C–H stretches of methanethiol with 3 quanta

In methanethiol (SMILES CS), take 3 C–H bonds that share their C atom, namely those of the CH₃ group, and no other motion. With Δrᵢ a bond's extension and Morse parameters a = (1.93, 1.96, 1.96) Å⁻¹, let xᵢ = aᵢΔrᵢ ∈ ℝ, pᵢ = −i∂/∂xᵢ and yᵢ = 1 − exp(−xᵢ). Masses, angles and B3LYP/def2-SVP force constants, rounded, give in cm⁻¹

H = 67.5p₁² + 69.7(p₂² + p₃²) − 3.37(p₁p₂ + p₁p₃) − 3.68p₂p₃ + 36400y₁² + 34900(y₂² + y₃²) + 230(y₁y₂ + y₁y₃) + 340y₂y₃.

With eigenvalues E₀ ≤ E₁ ≤ … counted by multiplicity, enclose the cluster E₁₀ to E₁₉, in which the bonds share 3 quanta. All claims are about this model, not about experiment.

Bounds, including derived ones and the highest Ritz value, are rounded outwards (lower ones down, upper ones up), and the fraction paid for each cross term is rounded up. Percentages come from the printed numbers.

Uncoupled, the Morse levels are 3134.964(v + ½) − 67.5(v + ½)² for bond 1 and 3119.314(v + ½) − 69.7(v + ½)² for bonds 2, 3. In products of those states the cluster's diagonal energies are 13231.7 for |300⟩; 13482.6 for |210⟩, |201⟩; 13458.3 for |120⟩, |102⟩; 13598.4 for |111⟩; 13158.7 for |030⟩, |003⟩; 13438.8 for |021⟩, |012⟩. Moving one quantum gives elements such as ⟨300|H|210⟩ = −50.2, ⟨210|H|201⟩ = −31.3, ⟨210|H|120⟩ = −58.0, ⟨210|H|111⟩ = −42.6 and ⟨120|H|111⟩ = −42.7; for harmonic bonds 1 and 2 with a single quantum it would be −1.685·22.80 + 115/22.80 = −33.4, where 22.80 is the geometric mean of √(36400/67.5) and √(34900/69.7). The eigenvalues of this block are the usual local-mode estimate, and are not bounds.

To count levels, pay for each cross term out of its two squares (2|ab| ≤ a² + b²). That leaves (0.95, 0.948, 0.948) of the pᵢ² terms and (0.992, 0.991, 0.991) of the yᵢ² terms, so H is at least a sum of Morse oscillators with levels 3043.338(v + ½) − 64.125(v + ½)² for bond 1 and 3023.431(v + ½) − 66.0756(v + ½)² for bonds 2, 3. It gives E₁₀ ≥ 12773.4, which is 358 too low. But it has just 20 states with at most 3 quanta, and the lowest of the others, |004⟩, proves E₂₀ ≥ 15268.2.

That is 1627 above the highest Ritz value in those 20 products, 13640.93, so Temple's inequality, with that Ritz vector's variance, gives E₁₉ ≥ 13632.20. For the other levels it would divide by spacings inside the cluster. Lehmann's method needs only the outer gap: if (H − λ)(H − 15268.2) is negative on a j-dimensional space, then E_(20−j) > λ. The table gives the distance between Lehmann's and Ritz's bounds before rounding (but with their floating-point margins), for three levels and for the widest in the cluster, which is also given relative to the cluster's spread of 507.

quanta in the basis | functions | E₀ | E₁₀ | E₁₉ | widest | widest/spread | time
≤ 3 | 20 | 0.0042 | 9.8 | 8.7 | 17 | 3.4% | 50 ms
≤ 5 | 56 | 5.4×10⁻⁵ | 1.7 | 1.3 | 2.5 | 0.49% | 80 ms
≤ 7 | 120 | 1.9×10⁻⁶ | 0.034 | 0.027 | 0.039 | 0.0077% | 300 ms
≤ 9 | 220 | 8.3×10⁻⁷ | 0.0014 | 0.00079 | 0.0015 | 0.00030% | 800 ms

The best enclosures are 4634.49230 ≤ E₀ ≤ 4634.49231 and the following. The last column is the Ritz state's weight on products with all quanta in one bond, uncertified.

level | enclosure | block's eigenvalue | which is | weight
E₁₀ | [13131.1116, 13131.1131] | 13134.45 | too high | 0.89
E₁₁ | [13139.3282, 13139.3297] | 13142.50 | too high | 0.95
E₁₂ | [13204.9923, 13204.9936] | 13208.17 | too high | 0.89
E₁₃ | [13348.1572, 13348.1588] | 13352.17 | too high | 0.13
E₁₄ | [13413.9803, 13413.9815] | 13417.30 | too high | 0.05
E₁₅ | [13422.5436, 13422.5448] | 13425.88 | too high | 0.04
E₁₆ | [13501.8635, 13501.8645] | 13504.04 | too high | 0.01
E₁₇ | [13522.6740, 13522.6750] | 13524.71 | too high | 0.03
E₁₈ | [13555.2920, 13555.2928] | 13557.12 | too high | 0.001
E₁₉ | [13638.4373, 13638.4382] | 13640.66 | too high | 0.004

The same calculation encloses the lower clusters. The lowest 3 levels of a cluster span [103.06, 103.07] with 1 quantum, [72.042, 72.044] with 2 and [73.879, 73.882] with 3.

Gaps and ratios use the printed bounds unless stated. Intermediate decimals and uncertified values are each rounded from full precision.